Zero-point isotope shift between ¹⁰⁷Ag⁶³Cu and ¹⁰⁷Ag⁶⁵Cu

The ¹Σ⁺ state of ¹⁰⁷Ag⁶³Cu, not rotating, is modelled in cm⁻¹ on the whole line by

H = −0.834115 d²/dx² + V, V = 13660y² − 200y³ + 1300y⁴ − 700y⁵, y = 1 − e⁻ˣ < 1.

Here x = 1.4(r − 2.415) for a bond length r in Å, and the reduced mass 39.612 u gives the kinetic coefficient K = 0.834115. V was fitted to CCSD(T)/def2-TZVPP energies from 2.21 to 2.78 Å (rms error 0.9 cm⁻¹ about its unrounded minimum) and made to keep a single well outside that range; the rounded numbers define H.

For ¹⁰⁷Ag⁶⁵Cu (reduced mass 40.3945 u) V is the same and K = 0.817957. With E(K) the lowest eigenvalue, bound Δ = E(0.834115) − E(0.817957), and the rms spread of r in ¹⁰⁷Ag⁶³Cu. All claims are about this model, not about experiment.

Bounds, including derived ones and any figure marked "at least", are rounded outwards (lower ones down, upper ones up). Percentages of Δ come from the printed bounds, and ⟨V⟩ is the printed upper bound less the kinetic energy.

Sturm's theorem gives V ≥ 13660(y − 2.5×10⁻⁵)² − 0.015, a Morse curve, so at each K used below

E(K) ≥ 0.999975√(13660K) − K/4 − 0.015.

This is 106.5165 for ¹⁰⁷Ag⁶³Cu and 105.4816 for ¹⁰⁷Ag⁶⁵Cu. The state exp(−px − be⁻ˣ) has kinetic energy Kp/2. For ¹⁰⁷Ag⁶³Cu, p = 127.59 and b = 128.1 give 53.212366 and ⟨V⟩ ≈ 53.378191, so E ≤ 106.590557, with energy variance 0.03795. For ¹⁰⁷Ag⁶⁵Cu, p = 128.89 and b = 129.4 give 52.713239 and ⟨V⟩ ≈ 52.841332, so E ≤ 105.554571, with energy variance 0.03578. From V ≥ 13700y² − 2, the next levels are at least 316.8 and 313.7. Temple's inequality subtracts 0.03795/210.21 and 0.03578/208.15, leaving the lower bounds 106.590375 and 105.554398.

Subtracting gives 0.96 ≤ Δ ≤ 1.11 with the Morse bound. But H is linear in K, so E(K) is concave, and the slope Δ/0.016158 lies between those of chords reaching a distance h further out on either side, to fictitious masses. Errors in E are then multiplied by 0.016158/h, while curvature costs more as h grows. With h = 0.1, the Morse formula gives E(0.934115) ≥ 112.7088 and E(0.717957) ≥ 98.8348, so

(112.7088 − 106.590557)/0.1 ≤ Δ/0.016158 ≤ (105.554571 − 98.8348)/0.1, or 0.988 ≤ Δ ≤ 1.086.

The table repeats this with three grades of bound on E, each also calculated at the fictitious masses. The last multiplies the trial state by a sextic in y (7 ms per mass), which gives [106.5905038, 106.5905039] and [105.5545176, 105.5545177] for the two real ones.

Δ from | Morse | Temple | Temple, 7 functions
subtraction | [0.96, 1.11] | [1.03580, 1.03616] | [1.0359861, 1.0359863]
h = 0.4 | [0.92, 1.22] | [0.92, 1.22] | [0.92, 1.22]
h = 0.1 | [0.988, 1.086] | [1.001, 1.076] | [1.001, 1.076]
h = 0.03 | [0.98, 1.09] | [1.021, 1.051] | [1.021, 1.051]
h = 0.008 | [0.87, 1.19] | [1.028, 1.045] | [1.028, 1.044]
h = 0.002 | [0.4, 1.7] | [1.028, 1.044] | [1.030, 1.042]

With the Morse bound, chords at h = 0.1 narrow the width from 14% of Δ to 9.5%. With Temple's, subtraction (0.035% of Δ) beats the best chords (1.5%, at h = 0.002). With 7 functions, subtraction (1.9×10⁻⁵% of Δ) beats the best chords (1.2%, at h = 0.002). The table's best ends give 1.0359861 ≤ Δ ≤ 1.0359863 cm⁻¹. The harmonic rule √13660·(√0.834115 − √0.817957) = 1.03894 is too high by at least 0.0029; less the Morse term 0.016158/4 it is 1.03490, too low by at least 0.0010.

The slope dE/dK is ⟨−d²/dx²⟩. Chords to K = 0.834115 ± 0.0008, with 11 functions, put it between 63.787 and 63.819, so Heisenberg's inequality gives Var x ≥ 1/(4·63.819). In the other direction, the sum rule Σₙ(Eₙ − E₀)|x₀ₙ|² = 0.834115 gives Var x ≤ 0.834115/(E₁ − E₀). From V ≥ 13700y² − 2, E₂ ≥ 527, and Lehmann's method with 10 functions proves E₁ − E₀ ≥ 212.014. Dividing by the scale 1.4 Å⁻¹, the rms spread of r in ¹⁰⁷Ag⁶³Cu lies in [4.4706, 4.4803] pm. A grid solution has 4.4757 pm, with 0.41% of the sum rule beyond n = 1 (both uncertified). The harmonic value 4.46479 pm is too low by at least 0.0058 pm.

Gaps and ratios use the printed bounds unless stated. Intermediate decimals and uncertified values are each rounded from full precision.